Band minimum with Rashba spin–orbit coupling, in a rectangular lattice with plane group p2mm

A spin-½ particle in the infinite plane has H = p² + 0.8 p₁σy − 0.8 p₂σx + V, where p₁ and p₂ are the components of −i∇ along ∇x and across it (on the side of ∇y), and

V = −0.4 C₁ − 0.4 C₂ + 0.6 C₃
C₁ = cos x
C₂ = cos y
C₃ = cos x cos y

The coordinates are the phases bᵢ·r of the cell's reciprocal basis, so ∇² = ∂x² + 1.5∂y², with energies in units of ħ²b₁²/2m. Reciprocal vectors G = (h, j) have integer entries, and |G|² = h² + 1.5j². Bound its least energy E₁ over all Bloch vectors.

Bounds are rounded outwards (lower ones down, upper ones up), and squared distances are rounded up. Percentages come from the printed numbers.

Term by term V ≥ −(0.4×1 + 0.4×1 + 0.6×1) = −1.4, and subdividing the cell proves V ≥ v = −0.601. First bound E₀, the least energy of p² + V, whose eigenfunction is positive and so fully symmetric.

function | t = p² | mean square
f₁ = 1 | 0 | 1
f₂ = cos x | 1 | 1/2
f₃ = cos y | 1.5 | 1/2
f₄ = cos x cos y | 2.5 | 1/4
f₅ = cos 2x | 4 | 1/2
f₆ = cos 2x cos y | 5.5 | 1/4

C₁f₁ = f₂
C₂f₁ = f₃
C₃f₁ = f₄
Vf₁ = −0.4 f₂ − 0.4 f₃ + 0.6 f₄
C₁f₂ = (1/2) f₁ + (1/2) f₅
C₂f₂ = f₄
C₃f₂ = (1/2) f₃ + (1/2) f₆
Vf₂ = −0.2 f₁ + 0.3 f₃ − 0.4 f₄ − 0.2 f₅ + 0.3 f₆

Orthogonal to f₁ and f₂, p² + V ≥ t + v ≥ 1.5 − 0.601 = 0.899. So E = −0.147 is a lower bound if the Schur complement of p² + V − E on f₁ and f₂ is nonnegative. Each other function lowers that by at most the product of its couplings over t + v − E, which leaves [[a, b], [b, c]], with
a = 0.147 − 0.08/1.046 − 0.09/2.046 ≥ 0.0265
c = 0.5735 − 0.045/1.046 − 0.04/2.046 − 0.02/3.546 − 0.0225/5.046 ≥ 0.5008
|b| = |−0.2 + 0.06/1.046 + 0.06/2.046| ≤ 0.1134
As a > 0 and ac ≥ b², E₀ ≥ −0.147. From above, f₁ + u f₂ has energy (−0.4 u + 0.5 u²)/(1 + 0.5 u²), and u = 0.37 gives E₀ ≤ −0.074. More functions give −0.1173 ≤ E₀ ≤ −0.1172.

Without V the least energy is min [p² − 0.8 |p|] = −0.16, so E₁ ≥ −0.761. Multiplying the minimizing spinor plane wave by that eigenfunction gives E₁ ≤ E₀ − 0.16 ≤ −0.277. Completing squares, H = (p₁ + 0.4σy)² + (p₂ − 0.4σx)² − 0.32 + V. A gauge field, even a matrix one, can't bring the kinetic energy below that of the spinor's modulus, so this diamagnetic inequality gives E₁ ≥ E₀ − 0.32 ≥ −0.438. Or give a share s of p² to the spin terms and the rest to V, and add the two parts' least energies. These rows include the best of s = 0.1, 0.2, …, 0.9:

s | spin part ≥ | lattice part ≥ | E₁ ≥
0.5 | −0.320 | −0.175 | −0.495
0.7 | −0.229 | −0.218 | −0.447
0.9 | −0.178 | −0.309 | −0.487

V's symmetries, with the spin turned to match, and time reversal leave 1/4 of the zone, a quadrilateral with corners Γ = (0, 0), X = (1/2, 0), Y = (0, 1/2) and S = (1/2, 1/2). Keep 82 spinor waves, and use H ≥ p² − 0.8 |p| − 0.601 on the rest, with |p| ≥ |G| − max |k|, in a Schur complement at energy 0.7, to get a lower matrix. Cut the domain into cells, and let μ be the lower matrix's least eigenvalue at k, which is at most the lowest band there. For any point c, μ − |k − c|² is concave in k, so its least value at the corners bounds the whole cell. With rounded entries, eight triangles give E₁ ≥ −0.336:

corners | μ there | c | squared distance to c | least difference
Γ, Y, (1/4, 1/4) | −0.169, −0.253, −0.312 | (0.14, 0.31) | 0.164, 0.074, 0.018 | −0.333
Γ, (1/4, 0), (1/4, 1/4) | −0.169, −0.270, −0.312 | (0.25, 0.18) | 0.112, 0.049, 0.008 | −0.320
(1/4, 0), (3/8, 1/8), (1/4, 1/4) | −0.270, −0.308, −0.312 | (0.29, 0.18) | 0.051, 0.012, 0.009 | −0.321
(1/4, 0), X, (3/8, 1/8) | −0.270, −0.279, −0.308 | (0.39, 0.11) | 0.038, 0.031, 0.001 | −0.310
(1/4, 1/4), Y, S | −0.312, −0.253, −0.238 | (0.24, 0.37) | 0.022, 0.083, 0.093 | −0.336
(1/4, 1/4), (3/8, 1/8), (1/2, 1/4) | −0.312, −0.308, −0.318 | (0.39, 0.25) | 0.020, 0.024, 0.013 | −0.332
(1/4, 1/4), (1/2, 1/4), S | −0.312, −0.318, −0.238 | (0.39, 0.27) | 0.021, 0.013, 0.092 | −0.333
(3/8, 1/8), X, (1/2, 1/4) | −0.308, −0.279, −0.318 | (0.49, 0.18) | 0.018, 0.049, 0.008 | −0.328

Ritz's value at about (0.500, 0.221), found by the bisection below, gives E₁ ≤ −0.318673. The slack is the distance to the best upper bound, as a share of E₀ − E₁ ≈ 0.201. Now bisect the worst cell repeatedly, each half keeping its parent's bound if that is better. Here the corner values and distances aren't rounded.

method | E₁ ≥ | slack | time
diamagnetic | −0.438 | 59% | –
sharing, s = 0.7 | −0.447 | 64% | –
two triangles | −0.373 | 27% | 14 ms
eight triangles | −0.334 | 7.6% | 84 ms
30 triangles | −0.3198 | 0.56% | 0.3 s
120 triangles | −0.318676 | 0.0015% | 1.4 s

So −0.318676 ≤ E₁ ≤ −0.318673. At Γ the band is at least −0.169, so the minimum isn't there. The spin terms gain between 1.25 and 1.26 times what they do without V. At other couplings:

spin–orbit terms times | E₀ − E₁ | without V | a near-best k
0.5 | [0.045, 0.046] | 0.040 | (0.06, 0.16)
1 | [0.201, 0.202] | 0.160 | (0.50, 0.22)
1.5 | [0.458, 0.459] | 0.360 | (0.50, 0.36)